Stretching zero-point energy of 2-iodopropene

Consider the 8 bonds of 2-iodopropene (SMILES C=C(C)I), leaving out all other motion: 1 is C–I (2.148 Å, a = 1.47 Å⁻¹); 2 is C–C (1.333 Å, a = 1.85 Å⁻¹); 3 is C–C (1.498 Å, a = 1.77 Å⁻¹); 4 is C–H (1.091 Å, a = 1.91 Å⁻¹); 5 is C–H (1.096 Å, a = 1.93 Å⁻¹); 6 and 7 are C–H (1.102 Å, a = 1.94 Å⁻¹); 8 is C–H (1.102 Å, a = 1.94 Å⁻¹). With Δrᵢ a bond's extension and aᵢ its Morse parameter, let xᵢ = aᵢΔrᵢ ∈ ℝ, pᵢ = −i∂/∂xᵢ and yᵢ = 1 − exp(−xᵢ). Wilson's kinetic matrix and B3LYP/def2-SVP force constants, rounded and without couplings under 0.4%, give symmetric matrices g and f. In cm⁻¹, H = p·gp + y·fy, with

p·gp = 3.32p₁² + 9.62p₂² + 8.8p₃² + 66.1p₄² + 67.5p₅² + 68.2(p₆² + p₇² + p₈²) − 3.7p₁p₂ − 3p₁p₃ − 5.5p₂p₃ − 5.4p₂p₄ − 4.9p₂p₅ − 3.5(p₃p₆ + p₃p₇) − 3.3p₃p₈ − 4.8p₄p₅ − 3.1p₆p₇ − 3.4(p₆p₈ + p₇p₈),
y·fy = 25400y₁² + 72400y₂² + 38900y₃² + 39300y₄² + 37200y₅² + 35200(y₆² + y₇² + y₈²) + 6300y₁y₂ + 4000y₁y₃ + 3600y₂y₃ + 590y₂y₄ + 1000y₂y₅ + 1500(y₃y₆ + y₃y₇) + 930y₃y₈ + 470y₆y₇.

Bound its lowest eigenvalue E. All claims are about this model, not about experiment.

Bounds, including any figure marked "at least", are rounded outwards (lower ones down, upper ones up); within lower bounds, ε and d·η/2 are rounded up, and the bonds' energies down. The percentages below come from the printed numbers.

Uncoupled, each bond would be a Morse oscillator with energy √(gᵢᵢfᵢᵢ) − gᵢᵢ/4, in all 289.563 + 832.154 + 582.881 + 1595.222 + 1567.739 + 2·1532.350 + 1532.350 = 9464.609. Since |2gᵢⱼpᵢpⱼ| ≤ ε(gᵢᵢpᵢ² + gⱼⱼpⱼ²) for ε = |gᵢⱼ|/√(gᵢᵢgⱼⱼ), and likewise for f, paying for the cross terms leaves the shares (0.394, 0.168, 0.211, 0.856, 0.867, 0.88, 0.88, 0.882) of the gᵢᵢ and (0.862, 0.876, 0.847, 0.994, 0.99, 0.972, 0.972, 0.987) of the fᵢᵢ. So E ≥ 168.9 + 319.75 + 246.87 + 1472.56 + 1453.45 + 2·1417.96 + 1430.58 = 7928.03, and with one quantum in bond 1 the next level is at least 8263.88.

Completing a square with any vector field F(x) gives p·gp ≥ div F − F·g⁻¹F. Take F = N(y − η) for a matrix N with diagonal d, so that div F = Σdᵢ(1 − yᵢ), and put η = f⁻¹d/2. What remains is a quadratic form, and

E ≥ tr N − d·η/2 whenever f − Nᵀg⁻¹N ⪰ 0.

For N = diag(132.9, 468.7, 307.4, 1497.8, 1481.8, 1471, 1471, 1464.7) that matrix has the pivots 18100, 39100, 22200, 3970, 2220, 2730, 2190, 6.20, and E ≥ 8295.3 − 75.87. The choice N = √(gf) makes the matrix vanish. Its trace is half the sum of the harmonic frequencies 487.9, 1090.1, 1690.6, 3028.4, 3123.3, 3140.9, 3142.1, 3260.4, which before their rounding is at least 9481.79. It has d = (263.44, 815.77, 563.22, 1610.22, 1583.22, 1548.59, 1548.59, 1548.75) and η = (0.00411, 0.00508, 0.00569, 0.0204, 0.0212, 0.0217, 0.0217, 0.0219), whose unrounded values give d·η/2 ≤ 88.11.

From above, take the product of exp(−bᵢ(1 − mᵢ)xᵢ + bᵢyᵢ), with b = (87.47, 86.75, 66.49, 24.38, 23.48, 22.72, 22.72, 22.72) and means ⟨y⟩ = m = (0.00461, 0.00519, 0.00594, 0.0205, 0.0212, 0.0217, 0.0217, 0.0219). Its energy is 4689.01 (kinetic) + 4688.63 (variances) + 88.40 (m·fm). Ritz's method multiplies it by polynomials in y. Each distance below is to the best opposite bound, 9393.68 or 9393.94, relative to the anharmonic correction 88.11.

method | bound | distance | time
N diagonal | ≥ 8219.43 | 1330% | 40 ms
N on bonds that meet (32 entries) | ≥ 9388.0 | 6.7% | 50 ms
N full (64 entries) | ≥ 9393.68 | 0.30% | 40 ms
degree 0 (1 function) | ≤ 9466.1 | 82% | 50 ms
degree 2 (45 functions) | ≤ 9399.6 | 6.7% | 50 ms
degree 4 (495 functions) | ≤ 9394.41 | 0.83% | 70 ms
degree 6 (3003 functions) | ≤ 9393.94 | 0.30% | 200 ms

Temple's inequality cannot start, since 8263.88 is 1130 below the trial energy. So 9393.68 ≤ E ≤ 9393.94 for 2-iodopropene, and the uncoupled value is too high by at least 70.

Forcing some entries of N to zero, and maximizing its trace again, shows what the 5 kinds of pair with the largest |NᵢⱼNⱼᵢ| are worth; the loss is the fall in the lower bound. Couplings are relative to the geometric mean of the diagonal, and the correlation of the y's is the Ritz state's.

pairs | bonds | in g | in f | correlation | loss
(2,3) | C–C, C–C | −0.299 | 0.034 | −0.169 | 190
(2,4) | C–C, C–H | −0.107 | 0.006 | −0.055 | 92
(1,3) | C–I, C–C | −0.278 | 0.064 | −0.192 | 120
(1,2) | C–I, C–C | −0.327 | 0.073 | −0.194 | 150
(2,5) | C–C, C–H | −0.096 | 0.010 | −0.051 | 74

For other masses, recalculate the full N, and the Ritz value at degree 6 with b and m adapted to the new g. A deuteron on bond 4 makes g₄₄ = 35.61 and 8969.59 ≤ E ≤ 8969.85. A deuteron on bond 5 makes g₅₅ = 36.37 and 8977.50 ≤ E ≤ 8977.77. A deuteron on bond 6 makes g₆₆ = 36.75 and 8988.03 ≤ E ≤ 8988.29. A deuteron on bond 8 makes g₈₈ = 36.75 and 8988.26 ≤ E ≤ 8988.51. In this model deuterium therefore prefers bond 4 (C–H), by at least 7.6 cm⁻¹.

Gaps and ratios use the printed bounds unless stated. Intermediate decimals and uncertified values are each rounded from full precision. The final lower bound is that of the full N, kept to eight decimals.